Casimir bounds for Cu₁₄ as a pair of 7-rings joined by one bond

All 14 sites are Cu²⁺ (s = 1/2). H = Σ J Sᵢ·Sⱼ over 15 bonds (model values, cm⁻¹):
J = 20 on 1–2, 1–7, 2–3, 3–4, 4–5, 5–6, 6–7, 8–9, 8–14, 9–10, 10–11, 11–12, 12–13, 13–14
J = 10 on 1–8
Bound E₀, the lowest of its 16,384 energies, by splitting H into solvable pieces.

Bounds are rounded outwards (lower ones down, upper ones up). Gaps, the slack and its shares come from the printed numbers.

If H is a sum of pieces, E₀ is at least the sum of their lowest eigenvalues. S(A) sums the spins on the sites A, so S(A)² = Σ s(s+1) + 2Σ Sᵢ·Sⱼ. Two such spins of sizes a and b, coupled to c (written a ⊗ b → c), have S(A)·S(B) = [c(c+1) − a(a+1) − b(b+1)]/2. Images are under the 8 symmetries generated by (9 14)(10 13)(11 12), (2 7)(3 6)(4 5) and (1 8)(2 9)(3 10)(4 11)(5 12)(6 13)(7 14).

Minimizing each bond, E₀ ≥ −14×20×(1/2)×(1/2 + 1) − 10×(1/2)×(1/2 + 1) = −217.5. That would need S₁·S(2,7,8) = −3×0.75 = −2.25, below its minimum −1.25.

A star is a site with some of its neighbours. A linear program shares the couplings among stars:
  5 S₁·S(2,7,8) ≥ −5×(1/2)×(3/2 + 1) = −6.25; likewise S₈·S(1,9,14)
  5 S₁·S(2,7) ≥ −5×(1/2)×(1 + 1) = −5; likewise S₈·S(9,14)
  10 S₂·S(1,3) ≥ −10×(1/2)×(1 + 1) = −10; likewise S₇·S(1,6), S₉·S(8,10) and S₁₄·S(8,13)
  10 S₃·S(2,4) ≥ −10×(1/2)×(1 + 1) = −10; likewise S₆·S(5,7), S₁₀·S(9,11) and S₁₃·S(12,14)
  10 S₄·S(3,5) ≥ −10×(1/2)×(1 + 1) = −10; likewise S₅·S(4,6), S₁₁·S(10,12) and S₁₂·S(11,13)
Pairs in several pieces get their full J: 10 + 2×5 = 20 on 1–2; 2×5 = 10 on 1–8; 2×10 = 20 on 2–3, 3–4, 4–5 (and pairs equivalent by symmetry). So E₀ ≥ −2×6.25 − 2×5 − 4×10 − 4×10 − 4×10 = −142.5.

Any state's mean energy bounds E₀ from above. A collinear state with 2, 4, 6, 8, 10, 12 down frustrates 1–7, 13–14 and gives −12×5 − 2.5 + 2×5 = −52.5. In a coupled state Sᵢ acts as gᵢS(A) (projection theorem), with g = 1 at first. Joining A to B adds the energy K times the product S(A)·S(B), where K = Σ J gᵢgⱼ over the bonds between them:
  Align S(4,6) to 1: g = 1/2.
  Align S(11,13) to 1: g = 1/2.
  S₂ with S₃, 1/2 ⊗ 1/2 → 0: product (0 − 0.75 − 0.75)/2 = −0.75, K = 20, energy −15.
  S(4,6) with S₅, 1 ⊗ 1/2 → 1/2: product (0.75 − 2 − 0.75)/2 = −1, K = 2×20×(1/2) = 20, energy −20; g scales by (2 − 1)/0.75 = 4/3 and −1/3.
  S₁ with S(4,5,6), 1/2 ⊗ 1/2 → 1: product (2 − 0.75 − 0.75)/2 = 0.25, K = 0, energy 0; g scales by 1/2 and 1/2.
  S(1,4,5,6) with S₇, 1 ⊗ 1/2 → 1/2: product (0.75 − 2 − 0.75)/2 = −1, K = 20×(1/2) + 20×(1/3) = 50/3, energy −50/3; g scales by (2 − 1)/0.75 = 4/3 and −1/3.
  S(11,13) with S₁₂, 1 ⊗ 1/2 → 1/2: product (0.75 − 2 − 0.75)/2 = −1, K = 2×20×(1/2) = 20, energy −20; g scales by (2 − 1)/0.75 = 4/3 and −1/3.
  S₈ with S(11,12,13), 1/2 ⊗ 1/2 → 1: product (2 − 0.75 − 0.75)/2 = 0.25, K = 0, energy 0; g scales by 1/2 and 1/2.
  S₉ with S₁₀, 1/2 ⊗ 1/2 → 0: product (0 − 0.75 − 0.75)/2 = −0.75, K = 20, energy −15.
  S(1,4,5,6,7) with S₁₄, 1/2 ⊗ 1/2 → 1: product (2 − 0.75 − 0.75)/2 = 0.25, K = 0, energy 0; g scales by 1/2 and 1/2.
  S(1,4,5,6,7,14) with S(8,11,12,13), 1 ⊗ 1 → 0: product (0 − 2 − 2)/2 = −2, K = 10×(1/3)×(1/2) + 20×(1/2)×(1/2) + 20×(1/3)×(1/2) = 10, energy −20.
So E₀ ≤ −2×15 − 3×20 − 50/3 = −320/3, with S = 0.

method | certified E₀ | relative gap to −117.72
15 bonds | ≥ −217.50 | 85%
+ 20 stars | ≥ −142.50 | 21%
+ mixtures of S(A)², S(B)², S(A)·S(B) on pairs, ≤ 6 connected sites, stars or bicliques (<0.1 s) | ≥ −142.50 | 21%
SDP, ⟨O†O⟩ ≥ 0 for O linear in the spins (22 moments, <0.1 s) | ≥ −196.71 | 67%
SDP, O quadratic (496 moments, 0.6 s) | ≥ −121.74 | 3.4%
collinear | ≤ −52.50 | 55%
coupled | ≤ −106.66 | 9.4%
diagonalization (blocks ≤ 1001, 0.9 s) | −117.73 to −117.72 | 0

Uncertified ⟨Sᵢ·Sⱼ⟩, averaged over images, in the ground state (coupled state in brackets): −0.289 (−0.250) on 1–2, −0.426 (−0.333) on 1–8, −0.604 (−0.542) on 2–3, −0.201 (−0.250) on 3–4, −0.648 (−0.500) on 4–5. The last split's slack, −117.72 + 142.5 = 24.78, divides among its pieces by how far their means in that state (from unrounded correlations) exceed their minima:
piece | mean | minimum | share with images
10 S₃·S(2,4) | −8.05 | −10 | 31%
10 S₄·S(3,5) | −8.5 | −10 | 24%
10 S₂·S(1,3) | −8.93 | −10 | 17%
5 S₁·S(2,7) | −2.9 | −5 | 17%
5 S₁·S(2,7,8) | −5.0 | −6.25 | 10%
Rounding makes the shares total 99%.

Diagonalization finds S = 0 for the ground state. It puts other total spins, led by 1, above −115.34, so at least 2.38 cm⁻¹ higher.